A particle in a convex quadrilateral

The vertices are A(0, 0), B(3, 0), C(2, 2) and D(0, 1). Bound the lowest eigenvalue λ of the continuum −∇² with hard walls.

Bounds are rounded outwards (lower ones down, upper ones up), and mean energies are rounded up. Gaps and errors come from the printed bounds.

Each side has a linear function d that vanishes on it, and a point's distance from it is d/|∇d|.

side | function | length | value at (3/2, 1) | length/distance
AB | d₁ = y | 3 | 1 | 3
BC | d₂ = 6 − 2x − y | √5 | 2 | 5/2
CD | d₃ = x + 2 − 2y | √5 | 3/2 | 10/3
DA | d₄ = x | 1 | 3/2 | 2/3

The area is S = 4, the perimeter P = 8.4721, and the last column adds up to Q = 9.5000. As 5d₁ + d₂ + 2d₃ = 10, the inradius is R ≤ 10/(5 + √5 + 2√5) ≤ 0.8542. With j = 2.4048255… the first zero of J₀, the classical inequalities for convex regions give:

name | inequality | bound
Hersch | λ ≥ (π/2R)² | 3.381
Makai | λ ≥ (πP/4S)² | 2.767
Faber–Krahn | λ ≥ πj²/S | 4.542
Pólya–Szegő | λ ≤ j²Q/2S | 6.868
Pólya | λ ≤ (πP/2S)² | 11.07

Next, |∇ψ|² = (2/3)(∂yψ)² + (1/4)(∂xψ − ∂yψ)² + (1/12)(3∂xψ + ∂yψ)². The longest chords in these directions are 2×(0, 1) (between C and (2, 0)), (5/3)×(1, −1) (between B and (4/3, 5/3)) and (6/7)×(3, 1) (between A and (18/7, 6/7)). On a chord t×v, the squared derivative along v costs at least π²/t², so λ ≥ π²(1/6 + 9/100 + 49/432) ≥ 3.652.

Barta's bound is the infimum of −∇²φ/φ for a positive φ. With φ = d₁ d₂ d₃^0.8 d₄^0.5 that ratio is

0.8/d₃² + 0.25/d₄² + 2/(d₁d₂) + 3.2/(d₁d₃) + 2/(d₂d₄) − 0.8/(d₃d₄).

Exact Bernstein coefficients on 14 triangles show it to be at least 3.84. At (1.5, 0.9), where d = (0.9, 2.1, 1.7, 1.5), it is 3.859. This bound is below Faber–Krahn's.

Crouzeix–Raviart elements prove λ₂ ≥ 10.7, so Temple's bound is mean − variance/(10.7 − mean). The trial states are d₁d₂d₃d₄ times a polynomial. The mean energy and variance below belong to the polynomial that is best for Temple, and Rayleigh's upper bound has its own.

degree | terms | mean | variance | Temple | Rayleigh | gap/Rayleigh | time
0 | 1 | 6.132 | 15.354 | 2.770 | 6.132 | 55% | 7 ms
1 | 3 | 5.696 | 2.684 | 5.159 | 5.683 | 9.2% | 8 ms
2 | 6 | 5.6625 | 0.562 | 5.550 | 5.627 | 1.4% | 10 ms
4 | 15 | 5.856 | 1.20 | 5.608 | 5.622 | 0.25% | 20 ms
6 | 28 | 5.8366 | 1.096 | 5.6112 | 5.6205 | 0.17% | 30 ms
8 | 45 | 5.7763 | 0.8051 | 5.6127 | 5.620273 | 0.13% | 50 ms

Lehmann–Goerisch with 371 quintic finite-element functions gives 5.620176 ≤ λ ≤ 5.620178. Measured from the latter, Temple's error at degree 8 is about 79 times Rayleigh's. At D, with 116.6°, ψ grows as r^1.54, but these polynomials as r².